Weighted clusters for the spin-3/2 Heisenberg model on the Union Jack lattice, J = (1, 0.8)

Spins 3/2 sit on the infinite Union Jack lattice (the dual of the tiling 4.8²). Its 2D cell has two sites (A, B), and A(1,0) is A shifted by (1,0) cells. Each cell's six bonds form two symmetry classes:
class 1, J₁ = 1: A–A(1,0), A–A(0,1) (making a connected net)
class 2, J₂ = 0.8: A–B, A–B(1,0), A–B(0,−1), A–B(1,−1) (making a connected net)
H = Σ J Sᵢ·Sⱼ counts each bond once, with ħ = 1. Bound the ground-state energy per site, e.

Bounds are rounded outwards (lower ones down, upper ones up), and a tiny safety margin can shift even round values. Unless stated otherwise, gaps and percentages come from the printed numbers.

Let c₁, c₂ be the means of ⟨S·S⟩ over each class. Then e = c₁ + 1.6 c₂. Adding angular momenta shows c₁ + 2c₂ ≥ −21/4 on a triangle (A, B, A(0,1)) and 4c₁ + 4c₂ ≥ −27/2 on a square pyramid (B, A, A(−1,1), A(−1,0), A(0,1)). Multiplying by 0.6 and 0.1 and summing gives e ≥ −4.5000.

Any state bounds e from above. These repeat a unit along the given cell vectors, perhaps with commuting or disjoint gates on top, so that interval arithmetic can evaluate them on the infinite lattice.
optimized unit | repeated by | e ≤
four unentangled spins | (1,1) (1,−1) | −2.97 + 10⁻⁶
four spins with 12 commuting gates exp(−iθSᶻSᶻ), one a bond, in local axes | (1,1) (1,−1) | −3.2551
one 8-site cluster | (2,0) (0,2) | −3.1485
one 8-site cluster joined by two 2-site gates | (2,0) (0,2) | −3.1865

For Anderson's cluster bound, spread one cell's total couplings, 2 for c₁ and 3.2 for c₂, over the matching terms in a cluster, to make an operator W. Averaged over its symmetry copies, ⟨W⟩ = 2e in the ground state, so e ≥ λ/2 for its lowest eigenvalue λ. The weights can be tuned, and other terms added with weights that cancel over equivalent places, since neither changes that average. These are five of 28 clusters tried with tuned weights, each the best trade-off of bound and simplicity in its size range, except IV, picked as a weaker contrast:
I, B with three of its four neighbours: B, A(−1,1), A(−1,0), A(0,1)
II, B with its four neighbours: B, A, A(−1,0), A(0,1), A(−1,1)
III, A with five of its eight neighbours: A, A(−1,0), B, B(0,−1), A(0,1), A(0,−1)
IV, a class-1 bond with four of its twelve neighbours: A, A(1,0), B, B(0,−1), B(2,0), B(2,−1)
V, a class-2 bond with six of its eight neighbours: A, B, A(−1,0), A(0,1), B(1,0), B(0,−1), A(1,0), A(0,−1)

The table has certified lower bounds on e, with the number of free weights in brackets. The gap is from a row's best bound to the best trial state's energy, relative to that energy's magnitude, 3.2551.
cluster | sites | bonds by class | equal weights | tuned weights | added pair terms | added four-site terms | gap | seconds
I | 4 | 2+3 | −5.0001 | −4.1578 (1) | −4.0938 (2) | none free | 26% | 0.2
II | 5 | 4+4 | −4.0501 | none free | none free | none free | 24% | <0.1
III | 6 | 3+6 | −4.6564 | −3.7930 (3) | −3.7716 (6) | −3.7647 (7) | 16% | 0.7
IV | 6 | 1+4 | −7.1627 | none free | none free | none free | 120% | <0.1
V | 8 | 4+9 | −4.4727 | −3.6097 (5) | −3.5817 (18) | not run | 10% | 26
On V, tuned weights close 71% of the gap from −4.4727 and added pair terms 2.3%. The 5 sites of II beat the 6 of IV by 3.1126.

Number the sites of V from 1 to 8. Each row's terms share its weight evenly.
for | terms | equal weight | mean in a ground state of that W | tuned weight
c₁ | 1–3, 1–4 | 1 | −2.416 | 1.21
c₁ | 1–7, 1–8 | 1 | −2.587 | 0.79
c₂ | 1–2 | 16/45 | 2.122 | 0.57
c₂ | 1–5, 1–6 | 32/45 | 2.066 | 1.18
c₂ | 2–3, 2–4 | 32/45 | −2.831 | 0.48
c₂ | 3–6, 4–5 | 32/45 | −2.711 | 0.47
c₂ | 5–7, 6–8 | 32/45 | −3.131 | 0.5
Equal weights let c₂ be −3.131 on 5–7 but 2.122 on the equivalent 1–2. Tuning gives these two terms the weights 0.25 and 0.57, and both means become −1.264 in a mixture of the tuned W's lowest states. For total Sᶻ = 3, 4, 5, 6, 7, W's lowest levels are −7.2207, −7.2207, −7.2207, −7.1008, −6.8574, and no other sector goes below the least of them. With these rounded weights, interval Cholesky factorization proves W ≥ −7.2208, so e ≥ −3.6104. The table's −3.6097 comes from a separate certificate, with the weights tuned to seven decimals.

That optimum still tells apart operators that the lattice makes equivalent. Added terms equalize the sets (a), (b) and (c) in turn, each the best of up to four tried, using eight of the 13 further free weights.
set | added terms | mean just before its turn | weight
(a) | (S·S)² on 1–2 | 4.786 | 0.03
(a) | (S·S)² on 1–5, 1–6 | 4.675 | 0.03
(a) | (S·S)² on 2–3, 2–4 | 4.517 | −0.02
(a) | (S·S)² on 3–6, 4–5 | 4.623 | 0
(a) | (S·S)² on 5–7, 6–8 | 3.684 | −0.04
(b) | S·S on 3–4 | 2.085 | 0
(b) | S·S on 3–8, 4–7 | 2.152 | 0.26
(b) | S·S on 7–8 | 1.995 | −0.26
(c) | S·S on 2–7, 2–8 | −0.711 | 0.06
(c) | S·S on 3–5, 4–6 | −0.816 | 0.02
(c) | S·S on 5–8, 6–7 | −0.841 | −0.08
The seven earlier weights are now 1.09, 0.91, 0.59, 1.26, 0.36, 0.41, 0.58. With this rounding, W ≥ −7.1673, so e ≥ −3.5837, a gain of 0.0267. With unrounded weights, the three steps bring 69%, 24% and 7% of the gain. The table's −3.5817 comes from a separate certificate, with all 18 free weights tuned to seven decimals.

The best lower bound is the table's entry for V with added pair terms, whose certificate isn't printed. So −3.5817 ≤ e ≤ −3.2551, which is 0.2851 to 0.6117 below the unentangled state's −2.97. Diagonalizing 10 sites with periods (2,−1) (1,2) gives an uncertified −2.3733, which the upper bound rules out for the infinite lattice.
uncertified mean | optimum of cluster V | best trial state | difference × coefficient in e
c₁ | −1.5509 | −1.5731 | −0.0222
c₂ | −1.2693 | −1.0513 | 0.3488
The last column adds up to 0.3266, which is cluster V's gap.

Retuning cluster III, without added terms, at other values of J₂ gives these bounds, beside its uncertified means:
J₂ | e ≥ | c₁ | c₂
0.2 | −2.8102 | −2.69 | −0.30
0.4 | −2.9954 | −2.49 | −0.63
0.6 | −3.3286 | −2.08 | −1.04
1 | −4.3922 | −1.07 | −1.66
1.2 | −5.1087 | −0.54 | −1.90
1.6 | −6.7722 | 0.42 | −2.25
Used as a trial state at another J₂, the original ground state has energy e + (2c₂)(J₂ − 0.8), which can't be below that row's bound. Since e ≤ −3.2551, J₂ = 1.6 gives c₂ ≥ (−6.7722 + 3.2551)/1.6 ≥ −2.199 and J₂ = 0.2 gives c₂ ≤ (−2.8102 + 3.2551)/(−1.2) ≤ −0.370.